The monomer–dimer gas on the face-centred cubic lattice with second neighbours

The infinite face-centred cubic lattice with second neighbours has a site at each integer (r₁,r₂,r₃). Sites that differ by (1,0,0), (0,1,0), (0,0,1), (1,−1,0), (1,0,−1) or (0,1,−1) share a bond of type 1, and those that differ by (1,−1,−1), (1,−1,1) or (1,1,−1) share a bond of type 2. Dimers cover bonds, no two sharing a site, with activity 3z on type 1 and z on type 2, where z = 1. Bound the pressure p = lim (ln Z)/N per site.

Bounds are rounded outwards (lower ones down, upper ones up), and the gaps between them come from the printed numbers.

By Heilmann–Lieb the matching polynomial's roots are real, with squares x ≤ 4×41 = 164, as a path continues along bonds of total weight at most 41. So p is the mean of g(x) = ½ ln(1 + x), whose derivatives alternate in sign. By Godsil, ⟨xᵏ⟩ counts closed walks of length 2k on the tree of self-avoiding paths, each outward step weighted by its activity over z.

From any site, the paths of 1, 2, … steps weigh 42, 1650, 62898, 2361498, and the closed walks of 2, 4, … steps 42, 42² + 12×3×39 + 6×41 = 3414, 42³ + 2×42×1650 + 12×3×39² + 6×41² + 62898 = 340428, then 37552374 and 4399369452.
With 20 rings of 3 bonds per cell, of total weight 324, the mean first departs from that on the tree of all non-reversing paths at k = 3: 342372 − 6×324 = 340428.

For k = 0, 1, …, the moments mₖ = ⟨xᵏ⟩ begin 1, 42, 3414, 340428, 37552374, 4399369452, 536386635636. The means of (164 − x)xᵏ begin 122, 3474, 219468, 18277818, 1759219884, 185109954492.

A Gauss, Radau or Lobatto rule replaces the spectrum by a few weighted nodes with the same moments up to order K, fixing none, one or both ends of x's range as nodes. The others are the roots of a polynomial that is orthogonal under the weight which vanishes at those ends. The rule integrates a Hermite interpolant of g, whose remainder has one sign, so rules with a node at 0 give lower bounds and the others upper bounds.
K = 1: Lobatto gives (61/82) g(0) + (21/82) g(164), so p ≥ 0.653.
   Gauss gives g(42), so p ≤ 1.881.
K = 2: Radau gives (275/569) g(0) + (294/569) g(569/7), so p ≥ 1.139.
   Radau gives 0.9002 g(1737/61) + (825/8267) g(164) ≈ 1.523 + 0.255, so p ≤ 1.778.
K = 3: Lobatto gives 0.4086 g(0) + 0.5454 g(63.17) + 0.04600 g(164) ≈ 0 + 1.135 + 0.117, so p ≥ 1.252.
   Gauss, from the roots of 55x² − 6568x + 88086, gives 0.6998 g(15.40) + 0.3002 g(104.0) ≈ 0.979 + 0.699, so p ≤ 1.678.
K = 4: Radau, from the roots of 73405x² − 11527181x + 342016157, gives 0.31718 g(0) + 0.49106 g(39.71) + 0.19176 g(117.3) ≈ 0 + 0.9101 + 0.4577, so p ≥ 1.367.
   Radau, from the roots of x² − 99.784x + 1042.5, gives 0.62669 g(11.856) + 0.35037 g(87.928) + 0.022944 g(164) ≈ 0.800 + 0.786 + 0.059, so p ≤ 1.645.

Gaps are relative to the last row's midpoint, p ≈ 1.52.
K | p ≥ | p ≤ | gap/p
5 | 1.404 | 1.607 | 13%
6 | 1.448 | 1.592 | 9.5%
These rules and 6 exact moments took 1 s. The Mayer series begins 21 − 1707/2 + 56738 − 18776187/4 ≈ −4.638×10⁶, with growing terms. Over a range of z, K = 6 gives:
z | p ≥ | p ≤
1/4 | 0.948 | 0.991
1/2 | 1.194 | 1.279
1 | 1.448 | 1.592
2 | 1.707 | 1.920
4 | 1.970 | 2.257
10 | 2.318 | 2.709

The covered share of the sites is ρ = ⟨zx/(1 + zx)⟩. Its derivatives in x alternate too, and the rules without the top node are Padé approximants. These are the first few.
ρ ≤ 42z/(1 + 42z) ≤ 0.9768
ρ ≥ 294z/(7 + 569z) ≥ 0.5104
ρ ≤ (2310z + 88086z²)/(55 + 6568z + 88086z²) ≤ 0.9545
ρ ≥ (3083010z + 233536932z²)/(73405 + 11527181z + 342016157z²) ≥ 0.6691
K = 6 gives 0.74 ≤ ρ ≤ 0.93. The Bethe approximation, which ignores rings, gives p ≈ 1.5296, and that is not excluded by the bounds.